Binary alloy on the AlB₂-type lattice, with V₁, V₂, V₃, W and ε_A

The infinite AlB₂-type lattice consists of the integer points (x, y, z) with z even and x − y divisible by 3 (type A), or z odd and x − y not divisible by 3 (type B), with metric R² = 2x² + 2xy + 2y² + z². Each site has an occupation n = 0 or 1, and H = Σ V nᵢnⱼ + Σ W nᵢnⱼnₖ, counting each pair once, with couplings labelled by symmetry class. A solute atom also costs ε_A on type A. A solute atom has n = 1, and a host atom n = 0. W acts on every image of the triangle (0,0,0), (1,0,1), (0,0,2) (2 per site).

class | R² | example | pairs per site
1 | 2 | (1,0,1) to (0,1,1), B–B | 1
2 | 3 | (0,0,0) to (1,0,1), A–B | 4
3 | 4 | (1,0,−1) to (1,0,1), B–B | 2/3

Bound the least energy per site E₀ at each concentration θ from 0 to 1, for (V₁, V₂, V₃, W, ε_A) = (6, 2, −3, 1, 5), (5, 3, 1, −1, 4) and (20, 7, 11, 8, 20).

With spatial averages θ = ⟨n⟩, P = ⟨nᵢnⱼ⟩ and T = ⟨nᵢnⱼnₖ⟩, the energy per site is E = V₁P₁ + 4V₂P₂ + (2/3)V₃P₃ + 2WT + (1/3)ε_A θ_A. An inequality that holds in every state of a small cluster can be averaged over all the cluster's symmetry images. That makes it a linear constraint on these moments in any configuration, periodic or not. Below, a, b, c, … are the values on a cluster's sites, in order, and brackets give the classes of their pairs. Coexisting domains of two structures attain the chord between their points (θ, E). Kanamori's method proves a chord to be E₀ by writing E minus the chord as a sum of nonnegative terms. Overall θ = (θ_A + 2θ_B)/3.

For (6, 2, −3, 1, 5), E = (5/3)θ_A + 6P₁ + 8P₂ − 2P₃ + 2T. A search of periodic cells suggests these structures, with moments (θ_A, θ_B, P₁, P₂, P₃, T):
I: the pure host; (0, 0, 0, 0, 0, 0); θ = 0, E = 0
II: solute atoms only where x − y ≡ 2 mod 3 (3-site cell, space group P-6m2); (0, 1/2, 0, 0, 1/2, 0); θ = 1/3, E = −1
III: host atoms on type A and solute atoms on type B; (0, 1, 1, 0, 1, 0); θ = 2/3, E = 4
IV: host atoms only where z ≡ 0 mod 4 (6-site cell, space group P6/mmm); (1/2, 1, 1, 1/2, 1, 0); θ = 5/6, E = 53/6
V: the pure solute; (1, 1, 1, 1, 1, 1); θ = 1, E = 47/3

On the pair a (1,0,−1), b (1,0,1) [types BB; in class 3], L₁ = ⟨a(1−b)⟩ = θ_B − P₃ ≥ 0.
Chord I–II is exact, as E + 3θ = 2L₁ + (8/3)θ_A + 6P₁ + 8P₂ + 2T ≥ 0.
On (1,0,1), (0,1,1) [types BB; in class 1], L₂ = ⟨(1−a)(1−b)⟩ = 1 − 2θ_B + P₁ ≥ 0.
On the triangle a (0,0,0), b (1,0,1), c (0,1,1) [types ABB; bc in class 1; ab, ac in 2], the integer N = a+b+c has ⟨N⟩ = θ_A + 2θ_B and ⟨N²⟩ = θ_A + 2θ_B + 2P₁ + 4P₂, so (N−1)(N−2) ≥ 0 gives L₃ = 1 − θ_A − 2θ_B + P₁ + 2P₂ ≥ 0.
Chord II–III is exact, as E − (15θ − 6) = 2L₁ + (8/3)L₂ + (10/3)L₃ + (4/3)P₂ + 2T ≥ 0.
On (0,0,0), (1,0,1) [types AB; in class 2], L₄ = ⟨(1−a)(1−b)⟩ = 1 − θ_A − θ_B + P₂ ≥ 0.
Chord III–IV is exact, as E − (29θ − 46/3) = (2/3)L₁ + 6L₂ + 8L₄ + (4/3)(1 − P₃) + 2T ≥ 0.
On (0,0,0), (1,0,1), (0,0,2) [types ABA; ab, bc in class 2; abc in T], L₅ = ⟨b(1−a)(1−c)⟩ = θ_B − 2P₂ + T ≥ 0.
Chord IV–V is exact, as E − (41θ − 76/3) = 6L₂ + 12L₄ + 2L₅ + (16/3)(1 − θ_B) + 2(1 − P₃) ≥ 0.

The formation energies E − (47/3)θ are −56/9 (II), −58/9 (III) and −38/9 (IV). A linear program at fixed θ also bounds E₀, starting from the range that the one-site moments leave each term alone (Fréchet's inequalities). At the θ of II, III and IV these already give E₀ ≥ −1, 4 and 53/6, which they attain. The L add nothing there.

For (5, 3, 1, −1, 4), E = (4/3)θ_A + 5P₁ + 12P₂ + (2/3)P₃ − 2T. The candidates are:
I: θ = 0, E = 0
VI: solute atoms only where 4x − 4y + 3z ≡ 1, 11 mod 12 (6-site cell, space group P6₃/mmc); (0, 1/2, 0, 0, 0, 0); θ = 1/3, E = 0
III: θ = 2/3, E = 17/3
V: θ = 1, E = 17

On the sites of L₅, ⟨ab(1−c) + bc(1−a)⟩ = 2P₂ − 2T, so L₆ = P₂ − T ≥ 0.
Chord I–VI is exact, as E = 2L₆ + (4/3)θ_A + 5P₁ + 10P₂ + (2/3)P₃ ≥ 0.
On the sites of L₁, L₇ = ⟨(1−a)(1−b)⟩ = 1 − 2θ_B + P₃ ≥ 0.
Chord VI–III is exact, as E − (17θ − 17/3) = (2/3)L₂ + (13/3)L₃ + 2L₆ + (2/3)L₇ + (4/3)P₂ ≥ 0.
Chord III–V is exact, as E − (34θ − 17) = 5L₂ + 10L₄ + 2L₆ + (2/3)L₇ + (4/3)(1 − θ_B) ≥ 0.
The formation energies E − 17θ are −17/3 (VI) and −17/3 (III). At θ = 2/3 the linear program's bound, with Fréchet's inequalities always kept, drops from 17/3 to 49/9 without L₆. No other single L matters there.

For (20, 7, 11, 8, 20), E = (20/3)θ_A + 20P₁ + 28P₂ + (22/3)P₃ + 16T. The candidates are:
I: θ = 0, E = 0
VI: θ = 1/3, E = 0
VII: solute atoms only where 4x − 4y + 3z ≡ 0, 5, 7 mod 12 (6-site cell, space group P-3m1); (1/2, 1/2, 0, 1/4, 0, 0); θ = 1/2, E = 31/3
III: θ = 2/3, E = 82/3
IV: θ = 5/6, E = 134/3
V: θ = 1, E = 78

Chord I–VI is exact, as E = (20/3)θ_A + 20P₁ + 28P₂ + (22/3)P₃ + 16T ≥ 0.
Chord VI–VII is exact, as E − (62θ − 62/3) = 6L₂ + 14L₃ + (2/3)L₇ + (20/3)P₃ + 16T ≥ 0.
On the tetrahedron a (0,0,0), b (1,0,1), c (0,1,1), d (0,0,2) [types ABBA], add these lines, whose means follow the arrows:
  −2(a + d) → −4θ_A
  −3(b + c) → −6θ_B
  2bc → 2P₁
  ab + ac + bd + cd → 4P₂
  abd + acd → 2T
Over 2⁴ states the least sum is −4, so L₈ = 2 − 2θ_A − 3θ_B + P₁ + 2P₂ + T ≥ 0.
Chord VII–III is exact, as E − (102θ − 122/3) = 6L₂ + (2/3)L₃ + (22/3)L₇ + (40/3)L₈ + (8/3)T ≥ 0.
Chord III–IV is exact, as E − (104θ − 42) = (20/3)L₂ + (4/3)L₄ + (22/3)L₇ + (40/3)L₈ + (8/3)T ≥ 0.
Chord IV–V is exact, as E − (200θ − 122) = 20L₂ + 60L₄ + 16L₅ + (22/3)L₇ + (104/3)(1 − θ_B) ≥ 0.
The formation energies E − 78θ are −26 (VI), −86/3 (VII), −74/3 (III) and −61/3 (IV).

The searches whose results were kept took 0.8 s.